Two-dimensional OH⁸⁺ at a bond length of 1, odd in x: finding a lower bound with a short, complete proof

An electron moves in the xz plane around two fixed nuclei on the z axis: A, of charge 8, at z = −0.5, and B, of charge 1, at z = 0.5. Its distances are a from A and b from B. E is the lowest level that is odd in x. In atomic units, without the constant Coulomb energy between A and B,
  H = −∇²/2 + V, with V = −8/a − 1/b.
A large variational calculation gives E ≈ −15.2028 (computed), and the continuum for this symmetry starts at 0. The task is to prove a lower bound without a basis set.

The configurations are |a − b| ≤ 1 ≤ a + b. Let c = (a² + b² − 1)/(2ab), the cosine of the angle between the directions to A and B. The lowest state is unique and has no nodes beyond those that its symmetry forces, so it is χ times a function of a and b, where χ = x. As ∇²χ = 0, ∇²(χf) = χΔf, where Δf = ∇²f + 2∇χ·∇f/χ. Then
  |∇a|² = 1, |∇b|² = 1, ∇a·∇b = c, Δa = 3/a, Δb = 3/b.

The local energy of φ = χ exp(−S) is
  W = Hφ/φ = V + ΔS/2 − |∇S|²/2.
For any state ψ of this form, integration by parts gives ⟨ψ|H − W|ψ⟩ = ∫|∇ψ − ψ∇φ/φ|²/2 ≥ 0, so E ≥ inf W (Barta's inequality). Here S must be finite inside the region. It may have cusps, but no kink across a line, which would add a delta function to W. To be checked by hand, the proof must be short, so allow at most 25 terms in the numerator of W minus a constant, as one fraction in a and b. Limits are for ε → 0⁺. Proved bounds are rounded outwards.

A beam search adds simple terms to S one at a time, within that limit, with constants sized from the variational calculation. At each step it keeps up to three forms of S, judged by their gap to the computed E and the length of the numerator, and in all it tries about 55. The steps below retrace the start of the winning form, and show in hindsight that all but the last fall short of the final bound. Each new term is compared with others that are picked afterwards, from those that do clearly worse, or from the best few of those that are too long for the search.

Start with S = αa + βb, for which
  W = (3α − 16)/(2a) + (3β − 2)/(2b) − α²/2 − β²/2 − αβc.
A search over simple configurations finds a few that bound inf W from above.
  At a = ε, b = 1 + ε (at A), εW tends to C₁ = 3α/2 − 8, which must not be negative.
  At a = 1.2, b = 0.2 (on the axis, on the side of B), W is W₁ = −α²/2 − αβ − β²/2 + 5α/4 + 15β/2 − 35/3.
  At a = 0.2, b = 1.2 (on the axis, on the side of A), W is W₂ = −α²/2 − αβ − β²/2 + 15α/2 + 5β/4 − 245/6.
So inf W ≤ 2W₁/3 + W₂/3 + 25C₁/18 = −α²/2 − αβ − β²/2 + 65α/12 + 65β/12 − 65/2 = −5135/288 − (12α + 12β − 65)²/288. Whatever the coefficients, that is at most −17.8.

Some candidates for a term γf, with all the coefficients optimized (computed):
  f | terms in the numerator | best γ | inf W
  ab/(1 + a + b) | 21 | 1.4 | −15.59
  (a − b)⁶ | 56 | −0.067 | −15.86
  ln(2 − a + b) | 15 | 0.95 | −15.28
  ab/(a + b) | 20 | 0.92 | −15.67
The winning form has f = ln(2 − a + b), for which Δf = −3/(a(2 − a + b)) + 3/(b(2 − a + b)) + 2(c − 1)/(2 − a + b)², so that S = αa + βb + γ ln(2 − a + b).
The winning form has one more term, ln(1 + a + b), which raises inf W to about −15.246 (computed). But no short proof is found beyond this step, so stop here.
This step's optimum has α ≈ 5.67, β ≈ −0.269 and γ ≈ 0.947. To leave room to round the coefficients, aim for E ≥ −15.29. No short proof of that is found, so settle for E ≥ −15.3. The best bound proved along the way is E ≥ −15.29, with S = 142a/25 − 7b/25 + 24 ln(2 − a + b)/25, but its proof is not short enough to check by hand.

Round the coefficients to fractions one at a time, optimizing the rest again. Repeat with larger denominators, and keep the shortest proof found. With S = 142a/25 − 7b/25 + 24 ln(2 − a + b)/25,
  ∂S/∂a = 142/25 − 24/(25(2 − a + b)) = 2(130 − 71a + 71b)/(25(2 − a + b))
  ∂S/∂b = 24/(25(2 − a + b)) − 7/25 = (10 + 7a − 7b)/(25(2 − a + b))
  ΔS = 426/(25a) − 21/(25b) − 72/(25a(2 − a + b)) + 72/(25b(2 − a + b)) + 48(c − 1)/(25(2 − a + b)²)
Multiply W + 15.3 by D = 1250ab(2 − a + b)², which is positive, one part at a time:
  D(V + 15.3) = −5000a − 40000b + 5000a² + 111500ab − 40000b² − 1250a³ − 84000a²b + 95250ab² − 10000b³ + 19125a³b − 38250a²b² + 19125ab³
  DΔS/2 = −600 + 1500a + 39000b + 900a² − 42300ab + 41400b² − 525a³ + 11700a²b − 21825ab² + 10650b³
  D|∇S|²/2 = 4ab(130 − 71a + 71b)² + 2(10 + 7a − 7b)(130 − 71a + 71b)(−1 + a² + b²) + ab(10 + 7a − 7b)²
    = −2600 − 400a + 400b + 3594a² + 65712ab + 3594b² + 400a³ − 74100a²b + 74100ab² − 400b³ − 994a⁴ + 22201a³b − 42414a²b² + 22201ab³ − 994b⁴
  N = D(W + 15.3) = 2000 − 3100a − 1400b + 2306a² + 3488ab − 2194b² − 2175a³ + 1800a²b − 675ab² + 1050b³ + 994a⁴ − 3076a³b + 4164a²b² − 3076ab³ + 994b⁴
Put a = 1 − v + w and b = v + w, with 0 ≤ v ≤ 1 and w ≥ 0. Then
  N = 25 + 1849v − 225w + 5180v² − 900vw + 900w² − 18908v³ − 900v²w + 3600vw² + 12304v⁴ + 3600v²w²
    Its terms come closest to cancelling near v = 0.87, w = 0.13, so try simple squares, including some that are small there, and choose among them by linear programming:
    = 100v(3 − 4v²)² + 5(1 − 6w)²(4 + 15v + 15v²) + 170v²(6 − 7v)² + 2v²(4 − 5v)² + (1 − v)³(14 + 2664v + 4809v²)/3 + 1/3 + 15w + 180w² + 5v³/3 + 900vw² + 3v⁴ + 900v²w² + 3v⁵
In the final forms, every term is a product of squares and of factors that are nonnegative in the allowed ranges, so W ≥ −15.3 everywhere, and E ≥ −15.3.